Ground-state bootstrap of a triangle of double wells with a tail

On the whole of ℝ⁴, with ħ = 1, H = 0.125p_x² + 0.5p_y² + 0.5p_z² + 0.5p_w² + V and
  V = −(x² + y² + z² + w²) + (x⁴ + y⁴ + z⁴ + w⁴) + 0.5(xy + xz + yz + zw).
Bound the ground energy E₀ on both sides.

Bounds, including derived ones, are rounded outwards (lower ones down, upper ones up). Widths and growth factors come from the printed numbers.

Expanded, V = x⁴ + y⁴ + z⁴ + w⁴ − x² + 0.5xy + 0.5xz − y² + 0.5yz − z² + 0.5zw − w². The ground state is invariant under (x, y, z, w) → (−x, −y, −z, −w). The partial derivatives of V are
  V_x = 4x³ − 2x + 0.5y + 0.5z
  V_y = 4y³ + 0.5x − 2y + 0.5z
  V_z = 4z³ + 0.5x + 0.5y − 2z + 0.5w
  V_w = 4w³ + 0.5z − 2w
Stationarity, ⟨[H, O]⟩ = 0, gives
  O = xp_x: ⟨p_x²⟩ = 16⟨x⁴⟩ − 8⟨x²⟩ + 2⟨xy⟩ + 2⟨xz⟩
  O = yp_y: ⟨p_y²⟩ = 4⟨y⁴⟩ + 0.5⟨xy⟩ − 2⟨y²⟩ + 0.5⟨yz⟩
  O = zp_z: ⟨p_z²⟩ = 4⟨z⁴⟩ + 0.5⟨xz⟩ + 0.5⟨yz⟩ − 2⟨z²⟩ + 0.5⟨zw⟩
  O = wp_w: ⟨p_w²⟩ = 4⟨w⁴⟩ + 0.5⟨zw⟩ − 2⟨w²⟩
  O = 4xp_y − yp_x: −4⟨x³y⟩ + 16⟨xy³⟩ + 2⟨x²⟩ − 6⟨xy⟩ + 2⟨xz⟩ − 0.5⟨y²⟩ − 0.5⟨yz⟩ = 0
  O = 4xp_z − zp_x: −4⟨x³z⟩ + 16⟨xz³⟩ + 2⟨x²⟩ + 2⟨xy⟩ − 6⟨xz⟩ + 2⟨xw⟩ − 0.5⟨yz⟩ − 0.5⟨z²⟩ = 0
So E₀ = ⟨ε⟩, with ε = 3x⁴ + 3y⁴ + 3z⁴ + 3w⁴ − 2x² + xy + xz − 2y² + yz − 2z² + zw − 2w².

Every state has ⟨O†O⟩ ≥ 0, and the ground state also has ⟨O†[H, O]⟩ ≥ 0, as O cannot lower its energy. For O = ∂_x + W, with a polynomial W, these are ⟨P⟩ ≥ 0 and ⟨N⟩ ≥ 0, where
  P = 4xV_x + W² − W_x, N = ½V_xx − 2WV_x + 0.125W_x² + 0.5W_y² + 0.5W_z² + 0.5W_w², and likewise in the other variables, with their own ⟨p²⟩ from above as the first term of P.

From below:
  O = ∂_x + x + 0.4y + 0.4z − 0.1w: P₁ = 16x⁴ − 7x² + 2.8xy + 2.8xz − 0.2xw + 0.16y² + 0.32yz − 0.08yw + 0.16z² − 0.08zw + 0.01w² − 1
  O = ∂_y + 0.4x + 0.9y + 0.3z: P₂ = 4y⁴ + 0.16x² + 1.22xy + 0.24xz − 1.19y² + 1.04yz + 0.09z² − 0.9
  O = ∂_z + 0.4x + 0.3y + 0.9z + 0.3w: P₃ = 4z⁴ + 0.16x² + 0.24xy + 1.22xz + 0.24xw + 0.09y² + 1.04yz + 0.18yw − 1.19z² + 1.04zw + 0.09w² − 0.9
  O = ∂_w − 0.1x + 0.3z + 0.9w: P₄ = 4w⁴ + 0.01x² − 0.06xz − 0.18xw + 0.09z² + 1.04zw − 1.19w² − 0.9
  ε − 0.125P₁ − 0.5P₂ − 0.5P₃ − 0.5P₄ = x⁴ + y⁴ + z⁴ + w⁴ − 1.29x² − 0.08xy − 0.05xz − 0.005xw − 1.47y² − 0.08yz − 0.08yw − 1.515z² − 0.03zw − 1.45125w² + 1.475
This is −0.9 plus a sum of squares, whose exact Gram matrix has size 11.
Hence E₀ ≥ −0.9.

From above:
  O = ∂_x + 3.9x + 0.2y + 0.2z: N₅ = −31.2x⁴ − 1.6x³y − 1.6x³z + 21.6x² − 3.1xy − 3.1xz − 0.2y² − 0.4yz − 0.2z² + 0.94125
  O = ∂_y + 0.2x + 2.6y + 0.1z: N₆ = −1.6xy³ − 20.8y⁴ − 0.8y³z − 0.2x² − 1.8xy − 0.3xz + 16.4y² − 2.2yz − 0.1z² + 2.39
  O = ∂_z + 0.2x + 0.1y + 2.5z + 0.1w: N₇ = −1.6xz³ − 0.8yz³ − 20z⁴ − 0.8z³w − 0.2x² − 0.3xy − 1.7xz − 0.3xw − 0.1y² − 2.1yz − 0.2yw + 16z² − 2.1zw − 0.1w² + 2.14
  O = ∂_w + 0.1z + 2.9w: N₈ = −0.8zw³ − 23.2w⁴ − 0.1z² − 2.5zw + 17.6w² + 3.21
  −ε − 0.11N₅ − 0.16N₆ − 0.18N₇ − 0.14N₈ = 0.432x⁴ + 0.176x³y + 0.176x³z + 0.256xy³ + 0.288xz³ + 0.328y⁴ + 0.128y³z + 0.144yz³ + 0.6z⁴ + 0.144z³w + 0.112zw³ + 0.248w⁴ − 0.308x² − 0.317xy − 0.305xz + 0.054xw − 0.584y² − 0.226yz + 0.036yw − 0.828z² − 0.272zw − 0.446w² − 1.3205375
This is −2.3 plus a sum of squares, whose exact Gram matrix has size 11.
Hence E₀ ≤ 2.3.

Give weight 1 to x, y, z and w and weight 2 to each momentum. Both conditions, for all O up to a total weight, and stationarity, for products of two such O, form a semidefinite program in the moments. Its least and greatest ⟨H⟩ bound E₀, and its duals are checked exactly. The width between the bounds is relative to the zero-point energy, E₀ − min V ≈ 2.62.

constraints | free moments | lower | upper | width | seconds
⟨V⟩ with position moments only | 45 | −1.6328 | none | — | 0.03
weight 2, without ⟨O†[H, O]⟩ ≥ 0 | 39 | −0.54 | none | — | 0.03
weight 2 (19 operators) | 39 | −0.54 | 2.20 | 1.0 | 0.05
weight 3 (55 operators) | 143 | 0.953 | 1.35 | 0.15 | 2

Trial states give E₀ ≤ 1.049 (Hartree product) and E₀ ≤ 0.991 (20 oscillator states a variable).

With constraints left out at weight 3, each bound's distance from the opposite end of the best interval, [0.953, 0.991], grows by the factor in brackets:

restriction | lower | upper
no O above weight 2 mixes three variables | 0.952 (×1.0) | 1.35 (×1.0)
⟨O†[H, O]⟩ ≥ 0 only to weight 2, stationarity kept | −0.54 (×40) | 2.20 (×3.1)
⟨O†O⟩ only to weight 2 | −0.53 (×40) | 2.19 (×3.1)
no O of weight 3 acts on y | 0.55 (×12) | 1.56 (×1.5)
no O of weight 3 acts on w | 0.56 (×11) | 1.57 (×1.6)

The same constraints bound other means. The further columns are uncertified.

mean of | certified at weight 3 | a loose optimum at weight 2, without ⟨O†[H, O]⟩ ≥ 0 | Hartree product state
x² | [0.25, 0.47] | 0.63 | 0.30
y² | [0.34, 0.47] | 0.71 | 0.38
z² | [0.35, 0.50] | 0.76 | 0.38
w² | [0.34, 0.45] | 0.70 | 0.38
xy | [−0.18, 0.05] | −0.18 | 0 within 10⁻⁴
zw | [−0.17, 0.01] | −0.29 | 0 within 10⁻⁴
yw | [−0.07, 0.11] | 0.070 | 0 within 10⁻⁴
x⁴ | [0.19, 0.39] | 0.40 | 0.21
p_x² | [0.96, 1.82] | 0.52 | 0.99

The covariance of x and y is in [−0.18, 0.05], which leaves its sign open. O = x − 0.04y − 0.05z + 0.02w − 0.27x³ has zero mean, ⟨O[H, O]⟩ ≤ 0.0915 and ⟨O²⟩ ≥ 0.1668, so E₁ − E₀ ≤ 0.549 (diagonalization gives 0.351). The variance of z is at least 0.35, so the dipole sum rule makes its polarizability at least 4 × 0.35² ≥ 0.490.